¹⁴²Nd in the g7/2–d5/2–d3/2–h11/2–s1/2 shell model with a quadrupole force

¹⁴²Nd is modelled as ten protons outside an inert ¹³²Sn core, in the finite basis of the orbits 0g7/2, 1d5/2, 1d3/2, 0h11/2 and 2s1/2 at ε = 0, 1, 2.4, 2.8 and 3 MeV. They interact only through the force −0.03 MeV·(r₁r₂/b²)² P₂(cos θ₁₂) between distinct nucleons, for oscillator orbitals of length b. Bound the ground-state energy E, the lowest of 3,705,316 levels.

Bounds are rounded outwards (lower ones down, upper ones up). Gaps come from the printed numbers, and each set of other percentages is rounded to sum to 100%.

Some diagonal elements of the interaction V, in MeV:
g7/2–g7/2, J = 0, 2, 4, 6: −0.216, −0.101, 0.072, 0.072
g7/2–d5/2, J = 1…6: −0.183, −0.092, 0.034, 0.093, 0.097, −0.078
g7/2–d3/2, J = 2…5: −0.134, 0.063, 0.053, 0.078
d5/2–d5/2, J = 0, 2, 4: −0.207, −0.021, 0.104
d5/2–d3/2, J = 1…4: −0.130, −0.014, 0.148, −0.030
d3/2–d3/2, J = 0, 2: −0.181, 0.109
Between J = 0 pairs in g7/2, d5/2, d3/2, h11/2, s1/2, V ≈ [−0.216, −0.018, −0.196, 0, 0; −0.018, −0.207, −0.064, 0, −0.291; −0.196, −0.064, −0.181, 0, −0.238; 0, 0, 0, −0.310, 0; 0, −0.291, −0.238, 0, 0].

Average over all determinants of (g7/2)⁸ (d5/2)². Pair counts times means of the unrounded V are 28·0.0309 for g7/2–g7/2, 16·0.0026 for g7/2–d5/2 and 1·0.0415 for d5/2–d5/2. With Σε = 2, this centroid gives E ≤ 2.95.

H is the sum over 45 pairs of V + (ε₁ + ε₂)/9, whose lowest eigenvalues are at least −0.301 (J = 0⁺), −0.186 (J = 2⁺), −0.125 (J = 1⁺) and −0.121 (J = 2⁺). So E ≥ 45·(−0.301) ≥ −13.55. By Yang's bound one pair state holds at most 10·24/(2·32) = 15/4 pairs, so filling the multiplets gives E ≥ (15/4)·(−0.301) + (75/4)·(−0.186) + (45/4)·(−0.125) + (45/4)·(−0.121) ≥ −7.39.

Minimizing ⟨H⟩ over two-body density matrices that obey necessary conditions gives a lower bound. Coupled to good angular momentum, the matrix has 160 entries. D, Q and G require ⟨O†O⟩ ≥ 0 for O = aa, a†a† and a†a, and T1 and T2 require ⟨O†O + OO†⟩ ≥ 0 for a†a†a† and a†a†a, in blocks labelled by the rank and parity of O. Where a row's optimum clearly violates a block not yet imposed, one is named.
conditions | blocks, largest size | E ≥ | gap | violated eigenvalue | time
D | 17, 9 | −13.54 | 5789% | G(1⁺): −7.7 | 50 ms
DQ | 34, 9 | −12.04 | 5254% | G(1⁺): −4.0 | 90 ms
DG | 37, 14 | 2.35 | 114% | Q(4⁺): −0.025 | 0.2 s
DQG | 54, 14 | 2.36 | 111% | T2(5/2⁺): −0.039 | 0.2 s
+T1 | 81, 37 | 2.47 | 71% | T2(1/2⁺): −0.010 | 1 s
+T2 | 112, 118 | 2.50 | 61% | – | 17 s
From above, Hartree–Fock (0.2 s) gives 2.81 and seniority 0 (71 states, 0.1 s) gives 2.67. So 2.50 ≤ E ≤ 2.67 MeV, with the lower bound from the +T2 row, whose own certificate isn't printed. Gaps to that upper bound are shares of 0.28 MeV, the trial state's gain below the centroid, and include that state's own error.

In the trial state, the DQG certificate's squares make up its gap of 0.31 MeV (G 84%, D 12%, Q 4%). Of its 20 G blocks, these matter most. Listed, from unrounded values, are the lowest eigenvalue at the DQ optimum, the MeV lost if the block is dropped, and its squares' value in the trial state.
block | eigenvalue | loss | value
(1⁺) | −4.00 | 0.64 | 0.01
(2⁺) | −4.00 | 0.24 | 0.15
(3⁺) | −4.00 | 0.17 | 0.04
(4⁺) | −4.00 | 0.072 | 0.05

The orbits' occupations (uncertified), and the number of pairs in the fullest J = 0 state, with I the total spin:
optimum | g7/2 | d5/2 | d3/2 | h11/2 | s1/2 | pairs | ⟨I²⟩
DQ | 4.00 | 3.00 | 2.00 | <0.001 | 1.00 | 45.00 | −780.0
DQG | 7.52 | 2.28 | 0.14 | <0.001 | 0.05 | 1.01 | 0.7
+T1 | 7.86 | 2.05 | 0.07 | <0.001 | 0.03 | 0.98 | 0.4
+T2 | 7.88 | 2.04 | 0.06 | <0.001 | 0.02 | 1.00 | 0.1
Hartree–Fock | 7.99 | 2.00 | 0.01 | 0 | <0.001 | 1.00 | 5.1
seniority 0 | 8.00 | 1.99 | 0.01 | 0 | 0.01 | 1.02 | 0

With ⟨H⟩ ≤ 2.67 added, the last rung proves that the lowest state has, on average, 7.13 to 8.00 nucleons in g7/2, 1.85 to 2.68 in d5/2, 0.00 to 0.27 in d3/2, 0.00 to 0.14 in h11/2 and 0.00 to 0.17 in s1/2.